Two-mode Rabi model: which of two sectors lies lower

A doublet (σz = ±1, σ₊ = σ₋† = |↑⟩⟨↓|) couples to untruncated oscillators a and b. In units of a's quantum,
H = a†a + 0.5b†b + 0.25σz + 0.25(ab + a†b†)(σ₊ + σ₋).
E₁ is the lowest energy among the states that H connects to |0,0,↓⟩ (no quanta in a, none in b), and E₂ the same for |0,0,↑⟩. Enclose E₂ − E₁.

Bounds are rounded outwards (lower ones down, upper ones up), and pivots are rounded down. Gaps come from the printed numbers.

First sector. abσ₊ annihilates |0,0,↓⟩, and a†b†σ₊ and a†b†σ₋ alternately generate |0,0,↓⟩, |1,1,↑⟩, |2,2,↓⟩, |3,3,↑⟩, |4,4,↓⟩, …. In this chain d(n) = ⟨n|H|n⟩ and β(n) = ⟨n−1|H|n⟩², counting sites from 0.
|2j,2j,↓⟩: d(2j) = 2j + 0.5(2j) − 0.25 = 3j − 0.25, β(2j) = 0.0625(2j)².
|2j+1,2j+1,↑⟩: d(2j+1) = (2j+1) + 0.5(2j+1) + 0.25 = 3j + 1.75, β(2j+1) = 0.0625(2j+1)².
Thus d = −0.25, 1.75, 2.75, 4.75, 5.75, 7.75, 8.75, 10.75, … and β = 0, 0.0625, 0.25, 0.5625, 1, 1.5625, 2.25, 3.0625, ….

Second sector. abσ₋ annihilates |0,0,↑⟩, and a†b†σ₋ and a†b†σ₊ alternately generate |0,0,↑⟩, |1,1,↓⟩, |2,2,↑⟩, |3,3,↓⟩, |4,4,↑⟩, ….
|2j,2j,↑⟩: d(2j) = 2j + 0.5(2j) + 0.25 = 3j + 0.25, β(2j) = 0.0625(2j)².
|2j+1,2j+1,↓⟩: d(2j+1) = (2j+1) + 0.5(2j+1) − 0.25 = 3j + 1.25, β(2j+1) = 0.0625(2j+1)².
Thus d = 0.25, 1.25, 3.25, 4.25, 6.25, 7.25, 9.25, 10.25, … and β = 0, 0.0625, 0.25, 0.5625, 1, 1.5625, 2.25, 3.0625, ….

In the first sector, ψ = (50, −6, 1) has Σψ² = 2537 and Σdψ² = −625 + 63 + 2.75 = −559.25, and the links subtract 2(300√0.0625 + 6√0.25) ≥ 156, so ⟨H⟩ ≤ (−559.25 − 156)/2537 ≤ −0.281. For any weight q > 0, a link can lower the energy by at most qψ(n)² + (β/q)ψ(n−1)², by a completed square. So H ≥ diag R, with R(n) = d(n) − q(n) − β(n+1)/q(n+1) and q(0) = 0. In the second sector, q(2j) = 1.25(2j) and q(2j+1) = 1.25(2j+1) give
R(2j) = 3j + 0.25 − 1.25(2j) − 0.05(2j+1) = 0.4j + 0.2,
R(2j+1) = 3j + 1.25 − 1.25(2j+1) − 0.05(2j+2) = 0.4j − 0.1.
Beyond site 3, R(n) ≥ R(5) = 0.7 ≥ x = 0.185, so there the pivots of H − x, eliminated inwards by p(n) = d(n) − x − β(n+1)/p(n+1), are at least q(n). From q(4) = 5, rounding down:
p(3): 4.065 − 1/5 → 3.865
p(2): 3.065 − 0.5625/3.865 → 2.919
p(1): 1.065 − 0.25/2.919 → 0.979
p(0): 0.065 − 0.0625/0.979 → 0.001
All are positive, so E₂ ≥ 0.185 > −0.281 ≥ E₁.

Conversely, for E₂, ψ = (20, −5, 1) has Σψ² = 426 and Σdψ² = 100 + 31.25 + 3.25 = 134.5, and the links subtract 2(100√0.0625 + 5√0.25) ≥ 55, so ⟨H⟩ ≤ (134.5 − 55)/426 ≤ 0.187. For E₁, q(2j) = 1.25(2j) and q(2j+1) = 1.25(2j+1) give
R(2j) = 3j − 0.25 − 1.25(2j) − 0.05(2j+1) = 0.4j − 0.3,
R(2j+1) = 3j + 1.75 − 1.25(2j+1) − 0.05(2j+2) = 0.4j + 0.4.
Beyond site 3, R(n) ≥ R(4) = 0.5 ≥ x = −0.284, and from q(4) = 5:
p(3): 5.034 − 1/5 → 4.834
p(2): 3.034 − 0.5625/4.834 → 2.917
p(1): 2.034 − 0.25/2.917 → 1.948
p(0): 0.034 − 0.0625/1.948 → 0.001
Hence 0.466 ≤ E₂ − E₁ ≤ 0.187 + 0.284 = 0.471.

With more digits, and the two gaps' sum relative to the splitting of about 0.468:
last site kept | E₁ | E₂ | both gaps/splitting | decided | time
1 | [−0.2824, −0.2807] | [0.1852, 0.1910] | 0.016 | yes | 5 ms
2 | [−0.282128, −0.282057] | [0.18610, 0.18636] | 7.1e-4 | yes | 7 ms
3 | [−0.2821111, −0.2821088] | [0.186108, 0.186122] | 3.5e-5 | yes | 6 ms
So 0.468216 ≤ E₂ − E₁ ≤ 0.468234 from the last row, against 0.5 without the coupling. The last row's upper states have ⟨a†a⟩ ≈ 0.0172, ⟨b†b⟩ ≈ 0.0172 and ⟨σz⟩ ≈ −0.968, against ⟨a†a⟩ ≈ 0.0649, ⟨b†b⟩ ≈ 0.0649 and ⟨σz⟩ ≈ 0.878 (uncertified).

With the couplings scaled by λ:
λ | E₂ − E₁
0.25 | [0.498, 0.499]
0.5 | [0.492, 0.493]
0.75 | [0.482, 0.483]
1 | [0.468, 0.469]
1.25 | [0.449, 0.450]
1.5 | [0.426, 0.427]
2 | [0.363, 0.364]